Moments of a positive wave function for a hindered plane rotor

(a) A plane rotor has H = −d²/dθ² + V with V = −(1/2) cos 2θ, on 2π-periodic functions and in units of its rotational constant. E₀ is its lowest energy. Enclose E₀ by the method of Handy and Bessis, with no trial state.
(b) As in (a), with V = −2 cos 2θ.

Bounds are rounded outwards (lower ones down, upper ones up). Gaps and percentages come from the rounded numbers as printed.

(a) The ground state has no node, so work among states even in θ. With c = cos θ ∈ [−1, 1], V = 1/2 − c².

The lowest eigenfunction ψ is positive, so μₙ = (c²ⁿ, ψ) are moments of a positive measure; set μ₀ = 1. Moving H onto the test function gives Eμₙ = (Hc²ⁿ, ψ), which fixes each next moment.

Eμ₀ = μ₀/2 − μ₁ gives μ₁ = (1 − 2E)/2. As 1 − c² ≥ 0, μ₀ − μ₁ ≥ 0, that is E ≥ −0.5. As c² ≥ 0, μ₁ ≥ 0, that is E ≤ 0.5.

Eμ₁ = −2μ₀ + 9μ₁/2 − μ₂ gives μ₂ = (4E² − 20E + 1)/4. As c²(1 − c²) ≥ 0, μ₁ − μ₂ ≥ 0, that is −4E² + 16E + 1 ≥ 0. Its real zeros are near −0.06155 and 4.06. It is negative on [−0.5, −0.062], so E₀ > −0.062. By Cauchy–Schwarz, μ₀μ₂ − μ₁² ≥ 0, that is E ≤ 0.

Eμ₂ = −12μ₁ + 33μ₂/2 − μ₃ gives μ₃ = (−8E³ + 172E² − 566E − 15)/8. By Cauchy–Schwarz with weight 1 − c², (μ₀ − μ₁)(μ₂ − μ₃) − (μ₁ − μ₂)² ≥ 0, that is −12E³ + 40E² + 33E + 1 ≥ 0. Its real zeros are near −0.657, −0.031519 and 4.02. It is negative on [−0.062, −0.0316], so E₀ > −0.0316. By Cauchy–Schwarz with weight c², μ₁μ₃ − μ₂² ≥ 0, that is −12E³ + 56E² − 31E − 1 ≥ 0. Its real zeros are near −0.030560, 0.679 and 4.02. It is negative on [−0.0305, 0], so E₀ < −0.0305.

Eμ₃ = −30μ₂ + 73μ₃/2 − μ₄ gives μ₄ = (16E⁴ − 928E³ + 13208E² − 38888E − 1215)/16. By Cauchy–Schwarz with weight c² − c⁴, (μ₁ − μ₂)(μ₃ − μ₄) − (μ₂ − μ₃)² ≥ 0, that is −80E⁵ + 1920E⁴ − 11480E³ + 19712E² + 2427E + 56 ≥ 0. Its real zeros are near −0.08561, −0.031043, 4.03, 4.09 and 16.0. It is negative on [−0.0316, −0.0311], so E₀ > −0.0311. By Cauchy–Schwarz with weight c⁴, μ₂μ₄ − μ₃² ≥ 0, that is −80E⁵ + 2048E⁴ − 14136E³ + 29432E² − 1973E − 90 ≥ 0. Its real zeros are near −0.031034, 0.102, 4.03, 5.53 and 16.0. It is negative on [−0.031, −0.0305], so E₀ < −0.031.

So −0.031100 ≤ E₀ ≤ −0.031000, a gap of 0.021% of the zero-point energy (0.469). Numerically (uncertified) E₀ ≈ −0.0310394. On the same scale the lower bounds −0.500000, −0.062000, −0.031600 and −0.031100 miss it by 100%, 6.6%, 0.12% and 0.013%, and the upper bounds 0.500000, 0.000000, −0.030500 and −0.031000 by 113%, 6.6%, 0.12% and 0.0084%.

(b) With c = cos θ ∈ [−1, 1], V = 2 − 4c².

Eμ₀ = 2μ₀ − 4μ₁ gives μ₁ = (2 − E)/4. As 1 − c² ≥ 0, μ₀ − μ₁ ≥ 0, that is E ≥ −2. As c² ≥ 0, μ₁ ≥ 0, that is E ≤ 2.

Eμ₁ = −2μ₀ + 6μ₁ − 4μ₂ gives μ₂ = (E² − 8E + 4)/16. As c²(1 − c²) ≥ 0, μ₁ − μ₂ ≥ 0, that is −E² + 4E + 4 ≥ 0. Its real zeros are near −0.8284 and 4.83. It is negative on [−2, −0.83], so E₀ > −0.83. By Cauchy–Schwarz, μ₀μ₂ − μ₁² ≥ 0, that is E ≤ 0.

Eμ₂ = −12μ₁ + 18μ₂ − 4μ₃ gives μ₃ = (−E³ + 26E² − 100E − 24)/64. By Cauchy–Schwarz with weight 1 − c², (μ₀ − μ₁)(μ₂ − μ₃) − (μ₁ − μ₂)² ≥ 0, that is −3E³ + 4E² + 36E + 16 ≥ 0. Its real zeros are near −2.55, −0.47912 and 4.36. It is negative on [−0.83, −0.48], so E₀ > −0.48. By Cauchy–Schwarz with weight c², μ₁μ₃ − μ₂² ≥ 0, that is −3E³ + 20E² − 28E − 16 ≥ 0. Its real zeros are near −0.43050, 3.10 and 4.00. It is negative on [−0.43, 0], so E₀ < −0.43.

Eμ₃ = −30μ₂ + 38μ₃ − 4μ₄ gives μ₄ = (E⁴ − 64E³ + 968E² − 2816E − 1392)/256. By Cauchy–Schwarz with weight c² − c⁴, (μ₁ − μ₂)(μ₃ − μ₄) − (μ₂ − μ₃)² ≥ 0, that is −5E⁵ + 120E⁴ − 680E³ + 512E² + 2352E + 896 ≥ 0. Its real zeros are near −1.09, −0.455799, 4.37, 5.15 and 16.0. It is negative on [−0.48, −0.4558], so E₀ > −0.4558. By Cauchy–Schwarz with weight c⁴, μ₂μ₄ − μ₃² ≥ 0, that is −5E⁵ + 152E⁴ − 1416E³ + 4064E² − 1232E − 1536 ≥ 0. Its real zeros are near −0.453993, 0.992, 4.37, 10.2 and 15.2. It is negative on [−0.4539, −0.43], so E₀ < −0.4539.

Eμ₄ = −56μ₃ + 66μ₄ − 4μ₅ gives μ₅ = (−E⁵ + 130E⁴ − 4968E³ + 60880E² − 162064E − 86496)/1024. As c⁴(1 − c²)³ ≥ 0, μ₂ − 3μ₃ + 3μ₄ − μ₅ ≥ 0, that is E⁵ − 118E⁴ + 4248E³ − 50448E² + 132560E + 71200 ≥ 0. Its real zeros are near −0.455199, 4.37, 16.0, 35.9 and 62.2. It is negative on [−0.4558, −0.4552], so E₀ > −0.4552. As c²(1 − c²)⁴ ≥ 0, μ₁ − 4μ₂ + 6μ₃ − 4μ₄ + μ₅ ≥ 0, that is −E⁵ + 114E⁴ − 4040E³ + 47632E² − 124816E − 67040 ≥ 0. Its real zeros are near −0.455013, 4.37, 16.0, 36.6 and 57.4. It is negative on [−0.455, −0.4539], so E₀ < −0.455.

So −0.455200 ≤ E₀ ≤ −0.455000, a gap of 0.013% of the zero-point energy (1.54). Numerically (uncertified) E₀ ≈ −0.4551386. On the same scale the lower bounds −2.000000, −0.830000, −0.480000, −0.455800 and −0.455200 miss it by 100%, 24%, 1.6%, 0.043% and 0.0040%, and the upper bounds 2.000000, 0.000000, −0.430000, −0.453900 and −0.455000 by 159%, 30%, 1.6%, 0.080% and 0.0090%.